Exactly solvable pieces for the spin-1 Heisenberg model on a six-coordinated trigonal net, J = (1/2, 1)

Spins 1 sit on an infinite six-coordinated trigonal net. Its 3D cell has three sites (A1 to A3), and A1(1,0,0) is A1 shifted by (1,0,0) cells. Each cell's nine bonds form two symmetry classes:
class 1, J₁ = 1/2: A1–A1(1,0,0), A2–A2(0,0,1), A3–A3(0,1,0) (making chains)
class 2, J₂ = 1: A1–A2, A1–A2(−1,0,1), A1–A3, A1–A3(−1,1,0), A2–A3, A2–A3(0,1,−1) (making sheets)
H = Σ J Sᵢ·Sⱼ counts each bond once, with ħ = 1. Bound the ground-state energy per site, e.

Decimal bounds are rounded outwards (lower ones down, upper ones up). Gaps and percentages come from the printed numbers.

Let cₖ be the mean of ⟨S·S⟩ over class k. The classes have 1 and 2 bonds per site, so e = (1/2)c₁ + 2c₂. An operator inequality on a small piece, averaged over its symmetry copies, constrains c₁ and c₂ in any state. Minimizing e under such constraints gives a lower bound. A piece's sites are numbered as listed, and a sum of spins shares its letter with its quantum number.

Single bonds allow −2 ≤ c₁, c₂ ≤ 1, so e ≥ −5, with the optimum c = (−2, −2).

Stars.
(a) On the four-arm star {A1, A2, A3, A2(−1,0,1), A3(−1,1,0)}, K = S₂+S₃+S₄+S₅ and T = S₁+K give S₁·K = (1/2)T(T+1) − (1/2)K(K+1) − 1, with minimum −5 at (K, T) = (4, 3) (next −4 at (3, 2), then −3 at (2, 1)). Its four bonds of class 2 give 4c₂ ≥ −5, which the last optimum's −8 violates.
(b) On the six-arm star {A1, A2, A3, A1(1,0,0), A1(−1,0,0), A2(−1,0,1), A3(−1,1,0)}, K = S₂+…+S₇ and T = S₁+K give S₁·K = (1/2)T(T+1) − (1/2)K(K+1) − 1, with minimum −7 at (K, T) = (6, 5) (next −6 at (5, 4), then −5 at (4, 3)). Its bonds 1–4, 1–5 (class 1) and 1–2, 1–3, 1–6, 1–7 (class 2) give 2c₁ + 4c₂ ≥ −7, which the last optimum's −12 violates.
By (a) and (b), e = (1/4)(4c₂) + (1/4)(2c₁ + 4c₂) ≥ −5/4 − 7/4 = −3, now at c = (−1, −5/4).

Simplices.
(c) On the triangle {A1, A2, A3}, T = S₁+S₂+S₃ gives S₁·S₂ + S₁·S₃ + S₂·S₃ = (1/2)T(T+1) − 3, with minimum −3 at T = 0 (next −2 at 1, then 0 at 2). Its three bonds of class 2 give 3c₂ ≥ −3, which the last optimum's −15/4 violates.
By (b) and (c), e = (1/4)(2c₁ + 4c₂) + (1/3)(3c₂) ≥ −7/4 − 1 = −11/4, now at c = (−3/2, −1).

Complete multipartite pieces gain nothing, as c = (−3/2, −1) still satisfies the one inequality kept for these pieces: 2c₁ + 2c₂ ≥ −6, from equal weights on the square {A1, A2(−1,0,0), A1(−1,0,0), A2(−1,0,1)} (opposite corners first).

Pieces with weighted inner bonds.
(d) On the bow tie {A1, A2, A3, A2(−1,0,1), A3(−1,1,0)}, K = S₂+S₃, L = S₄+S₅, M = K+L and T = S₁+M give 2S₁·M + S₄·S₅ + S₂·S₃ = T(T+1) − M(M+1) + (1/2)L(L+1) + (1/2)K(K+1) − 6, with minimum −8 at (K, L, M, T) = (1, 1, 2, 1), (1, 2, 3, 2) and (2, 2, 4, 3) (next −7 at (0, 1, 1, 0) and (0, 2, 2, 1)), up to swapping like groups of sites. Its six bonds of class 2, counted with their weights, give 10c₂ ≥ −8, which the last optimum's −10 violates.
(e) On the 7-site piece {A1, A1(1,0,0), A1(−1,0,0), A2, A3, A2(−1,0,1), A3(−1,1,0)}, K = S₄+S₅, L = S₆+S₇, M = S₂+S₃+K+L and T = S₁+M give 2S₁·M + S₆·S₇ + S₄·S₅ = T(T+1) − M(M+1) + (1/2)L(L+1) + (1/2)K(K+1) − 6, with minimum −12 at (K, L, M, T) = (1, 1, 4, 3), (1, 2, 5, 4) and (2, 2, 6, 5) (next −11 at (0, 1, 3, 2) and (0, 2, 4, 3)), up to swapping like groups of sites. Its bonds 1–2, 1–3 (class 1) and 1–4, 1–5, 1–6, 1–7, 4–5, 6–7 (class 2), counted with their weights, give 4c₁ + 10c₂ ≥ −12, which the last optimum's −16 violates.
By (d) and (e), e = (3/40)(10c₂) + (1/8)(4c₁ + 10c₂) ≥ −3/5 − 3/2 = −21/10, now at c = (−1, −4/5).

Trial states give upper bounds.
Point the spins in a plane, with A1 at 0°, A2 at 120°, A3 at 240°, and turn them by 180°, 180° and 180° per cell along the three axes. Then c₁ = cos 180° and c₂ = cos 120°, so e ≤ −3/2 = −1.5.
Put A3 down and A1 and A2 up, reversing with each step along the first, second or third axis. Then 3 of 3 and 4 of 6 bonds are antiparallel, so c = (−1, −1/3) and e ≤ −7/6 < −1.1666.
On each antiparallel bond, with i up and j down, now apply exp(−2iθ SˣᵢSʸⱼ), and write s = sin θ, u = cos θ. These gates commute, and a partner of spin S shortens a site's mean spin by u^(2S). Summing 2S over a site's partners gives m = 8 (A1, A2) and 12 (A3). With g = uᵐ⁻¹, a gated bond's ⟨S·S⟩ is multiplied by gᵢgⱼ + s(gᵢ + gⱼ), and any other's by u^(2S) for each partner that its ends don't share:
  c₁ = −(2/3)u¹⁴ − (1/3)u²² − (4/3)su⁷ − (2/3)su¹¹
  c₂ = (1/3)u¹² − (2/3)u¹⁸ − (2/3)su⁷ − (2/3)su¹¹
At s = 0.14, c ≈ (−1.10639, −0.43266) and e ≤ −1.4185.

Each row keeps the pieces above it, except in the last column. Gaps run from the exact fractions above to the −3/2 of the coplanar state, relative to its magnitude.
pieces added | inequalities kept for these pieces (the strongest for each left side) | e ≥ | gap | e ≥ from these and single bonds
single bonds | 4 | −5.0000 | 233% | −5.0000
stars | 6 | −3.0000 | 100% | −3.0000
simplices | 1 | −2.7500 | 83% | −3.0000
complete multipartite pieces | 1 | −2.7500 | 83% | −4.5000
pieces with weighted inner bonds | 14 | −2.1000 | 40% | −2.1000
The last column also rests on:
  for simplices, e = (1/2)c₁ + (2/3)(3c₂) ≥ −1 − 2 = −3
  for complete multipartite pieces, e = (3/2)c₂ + (1/4)(2c₁ + 2c₂) ≥ −3 − 3/2 = −9/2
Of the inequalities kept in all rows together, 16 aren't printed above, as no bound in the table needs them.

So −2.1000 ≤ e ≤ −1.5000. The coplanar state, with c = (−1, −1/2), leaves slack 3 in (d) and 3 in (e). Multiplied by 3/40 and 1/8, that is 37.5% and 62.5% of the gap of 3/5. With e ≤ −3/2, single bonds and the lettered inequalities force c₁ ≤ 0.200; −0.800 ≤ c₂ ≤ −0.250.

Varying J₁ alone also uses:
  2c₁ ≥ −3, from equal weights on the two-arm star {A1, A1(1,0,0), A1(−1,0,0)}
The bound is then a broken line:
J₁ | optimal c | e ≥
0 to 4/5 | (−1, −4/5) | −8/5 − J₁
4/5 to 2 | (−3/2, −3/5) | −6/5 − (3/2)J₁